Limits on short-range order in an alloy on the chain

The infinite chain has a site at every integer x, and R is the distance between two sites. A fraction θ of the sites hold solute atoms (n = 1), and the rest host atoms (n = 0). Each symmetry class of pairs has a mean P = ⟨nᵢnⱼ⟩ and a Warren–Cowley parameter α = (P − θ²)/(θ − θ²).

class | R² | example | pairs per site
1 | 1 | 0 to 1 | 1
2 | 4 | 0 to 2 | 1
5 | 25 | −4 to 1 | 1

Bound α₅ from both sides, over all arrangements with (θ, α₁, α₂) = (1/4, 0.7, 0.5), (1/4, −0.25, 0.05), (1/6, 0.15, 0.75), (1/2, −0.2, −0.6), (1/3, −0.5, −0.5), (2/5, −0.15, −0.6) or (1/4, −0.3, −0.2).

An inequality that holds in every state of a small cluster can be averaged over all the cluster's symmetry images. That makes it a linear constraint on the moments (θ, P₁, P₂, P₅) in any configuration, periodic or not. Below, a, b, c, … are the values on a cluster's sites, in order, and brackets give the classes of their pairs. Coexisting domains of periodic structures attain any weighted mean of their moments.

For (1/4, 0.7, 0.5), P = (1 + 3α)/16.
Trivially P₁ ≥ 0, so α₁ ≥ −1/3. Let I be the pure host, with moments (0, 0, 0, 0). Let II be solute atoms only where x ≡ 0, 2 mod 5 (5-site cell), with moments (2/5, 0, 1/5, 2/5). The mixture (3/8) I + (5/8) II attains it.
On the pair a at 0, b at 1 [in class 1], L₁ = ⟨b(1−a)⟩ = θ − P₁ ≥ 0.
P₁ = θ − L₁ ≤ 1/4, so α₁ ≤ 1. Let III be the pure solute, with moments (1, 1, 1, 1). The mixture (3/4) I + (1/4) III attains it.

Now fix α₁ = 0.7, so that P₁ = 31/160.
On the straight row a at 0, b at 1, c at 2 [ab, bc in class 1; ac in 2], the integer N = a−b+c has ⟨N⟩ = θ and ⟨N²⟩ = 3θ − 4P₁ + 2P₂, so N(N−1) ≥ 0 gives L₂ = θ − 2P₁ + P₂ ≥ 0.
P₂ = 2P₁ + L₂ − θ ≥ 11/80, so α₂ ≥ 2/5. Let IV be solute atoms only where x ≡ 0, 1 mod 7 (7-site cell), with moments (2/7, 1/7, 0, 0). The mixture (15/32) I + (63/160) IV + (11/80) III attains it.
On the pair 0, 2 [in class 2], L₃ = ⟨b(1−a)⟩ = θ − P₂ ≥ 0.
P₂ = θ − L₃ ≤ 1/4, so α₂ ≤ 1. Let V be solute atoms only where x ≡ 0 mod 2 (2-site cell), with moments (1/2, 0, 1/2, 0). The mixture (111/160) I + (9/80) V + (31/160) III attains it.

Now fix α₂ = 0.5, so that P₁ = 31/160 and P₂ = 5/32.
On the straight row a at 3, b at 2, c at 0, d at −2 [ab in 1; bc, cd in 2; da in 5], one of a = b, b = c, c = d, d ≠ a must fail. Their failure rates obey (2θ − 2P₁) + 2(2θ − 2P₂) + (1 − 2θ + 2P₅) ≥ 1, or L₄ = 2θ − P₁ − 2P₂ + P₅ ≥ 0.
P₅ = P₁ + 2P₂ + L₄ − 2θ ≥ 1/160, so α₅ ≥ −3/10. Let VI be solute atoms only where x ≡ 0, 1, 2, 3, 4 mod 10 (10-site cell), with moments (1/2, 2/5, 3/10, 0). The mixture (81/160) I + (3/160) V + (15/32) VI + (1/160) III attains it.
On the pair −4, 1 [in class 5], L₅ = ⟨a(1−b)⟩ = θ − P₅ ≥ 0.
P₅ = θ − L₅ ≤ 1/4, so α₅ ≤ 1. Let VII be solute atoms only where x ≡ 0, 1 mod 5 (5-site cell), with moments (2/5, 1/5, 0, 2/5). Let VIII be host atoms only where x ≡ 0, 2 mod 5 (5-site cell), with moments (3/5, 1/5, 2/5, 3/5). The mixture (97/160) I + (7/32) VII + (1/32) VIII + (23/160) III attains it. These bounds on α₅ span 98% of a lone pair's range, −1/3 to 1.

For (1/4, −0.25, 0.05), P = (1 + 3α)/16, so P₁ = 1/64 and P₂ = 23/320.
Trivially P₅ ≥ 0, so α₅ ≥ −1/3. Let IX be solute atoms only where x ≡ 0 mod 3 (3-site cell), with moments (1/3, 0, 0, 0). The mixture (211/640) I + (327/640) IX + (77/640) V + (5/128) VI attains it.
P₅ = θ − L₅ ≤ 1/4, so α₅ ≤ 1. Let X be solute atoms only where x ≡ 0 mod 5 (5-site cell), with moments (1/5, 0, 0, 1/5). The mixture (3/16) I + (3/8) X + (23/64) II + (5/64) VII attains it. These bounds on α₅ span 100% of a lone pair's range, −1/3 to 1.

For (1/6, 0.15, 0.75), P = (1 + 5α)/36, so P₁ = 7/144 and P₂ = 19/144.
Trivially P₅ ≥ 0, so α₅ ≥ −1/5. The mixture (21/32) I + (1/32) IX + (55/288) V + (35/288) VI attains it.
On the straight row a at 0, b at −2, c at 3, d at 1 [da in 1; ab, cd in 2; bc in 5], one of a = b, b = c, c = d, d ≠ a must fail. Their failure rates obey 2(2θ − 2P₂) + (2θ − 2P₅) + (1 − 2θ + 2P₁) ≥ 1, or L₆ = 2θ + P₁ − 2P₂ − P₅ ≥ 0.
P₅ = 2θ + P₁ − 2P₂ − L₆ ≤ 17/144, so α₅ ≤ 13/20. The mixture (103/144) I + (7/72) V + (25/144) VIII + (1/72) III attains it. These bounds on α₅ span 71% of a lone pair's range, −1/5 to 1.

For (1/2, −0.2, −0.6), P = (1 + α)/4, so P₁ = 1/5 and P₂ = 1/10.
Trivially P₅ ≥ 0, so α₅ ≥ −1. Let XI be solute atoms only where x ≡ 0, 1, 3, 4, 7 mod 10 (10-site cell), with moments (1/2, 1/5, 1/10, 0). Pure XI attains it.
On the straight row a at −2, b at −1, c at 0, d at 1, e at 2, f at 3, add these lines, whose means follow the arrows:
  a + f − 4(b + c + d + e) → −14θ
  2(ab + bc + cd + de + ef) → 10P₁
  3(ac + df) + 2(bd + ce) → 10P₂
  −6af → −6P₅
  2be − (ad + cf) → 0, in a further class 3, with R² = 9
Over 2⁶ states the least sum is −6, so L₇ = 3 − 7θ + 5P₁ + 5P₂ − 3P₅ ≥ 0.
P₅ = (3 − 7θ + 5P₁ + 5P₂ − L₇)/3 ≤ 1/3, so α₅ ≤ 1/3. Let XII be solute atoms only where x ≡ 0, 1 mod 4 (4-site cell), with moments (1/2, 1/4, 0, 1/4). The mixture (1/6) II + (2/3) XII + (1/6) VIII attains it. These bounds on α₅ span 67% of a lone pair's range, −1 to 1.

For (1/3, −0.5, −0.5), P = (1 + 2α)/9, so P₁ = 0 and P₂ = 0.
Trivially P₅ ≥ 0, so α₅ ≥ −1/2. Pure IX attains it.
On the straight row a at −2, b at −1, c at 0, d at 1, e at 2, f at 3 [ab, bc, cd, de, ef in 1; ac, bd, ce, df in 2; ad, be, cf in 3; ae, bf in a further class 4, with R² = 16; af in 5], N = b+c+2d+e+f−a has ⟨N⟩ = 5θ and ⟨N²⟩ = 9θ + 10P₁ + 8P₂ − 2P₅, so (N−1)(N−2) ≥ 0 gives L₈ = 1 − 3θ + 5P₁ + 4P₂ − P₅ ≥ 0.
P₅ = 1 − 3θ + 5P₁ + 4P₂ − L₈ ≤ 0, so α₅ ≤ −1/2. Pure IX attains it. That forces α₅ = −1/2.

For (2/5, −0.15, −0.6), P = (4 + 6α)/25, so P₁ = 31/250 and P₂ = 2/125.
Trivially P₅ ≥ 0, so α₅ ≥ −2/3. Let XIII be solute atoms only where x ≡ 0, 1, 4 mod 7 (7-site cell), with moments (3/7, 1/7, 0, 0). The mixture (28/375) IV + (57/250) IX + (161/250) XIII + (4/75) VI attains it.
On the straight row a at −2, b at 0, c at 1, d at 2, e at 3, add:
  −(b + c + d) → −3θ
  bc + cd + de → 3P₁
  ab + bd + ce → 3P₂
  −ae → −P₅
Over 2⁵ states the least sum is −1, so L₉ = 1 − 3θ + 3P₁ + 3P₂ − P₅ ≥ 0.
P₅ = 1 − 3θ + 3P₁ + 3P₂ − L₉ ≤ 11/50, so α₅ ≤ 1/4. The mixture (9/25) IX + (2/25) II + (8/25) VII + (6/25) XII attains it. These bounds on α₅ span 55% of a lone pair's range, −2/3 to 1.

For (1/4, −0.3, −0.2), P = (1 + 3α)/16, so P₁ = 1/160 and P₂ = 1/40.
Trivially P₅ ≥ 0, so α₅ ≥ −1/3. The mixture (89/320) I + (213/320) IX + (13/320) V + (1/64) VI attains it.
On the sites of L₇, add:
  a + f − 2(b + c + d + e) → −6θ
  2(ab + bc + cd + de + ef) → 10P₁
  3(ac + df) + 2(bd + ce) → 10P₂
  −4af → −4P₅
  2be − (ad + cf) → 0, in class 3
Over 2⁶ states the least sum is −2, so L₁₀ = 1 − 3θ + 5P₁ + 5P₂ − 2P₅ ≥ 0.
P₅ = (1 − 3θ + 5P₁ + 5P₂ − L₁₀)/2 ≤ 13/64, so α₅ ≤ 3/4. The mixture (45/64) X + (9/64) IX + (1/8) II + (1/32) VII attains it. These bounds on α₅ span 81% of a lone pair's range, −1/3 to 1.

The searches whose results were kept took 0.1 s, with candidate clusters and inequalities already listed.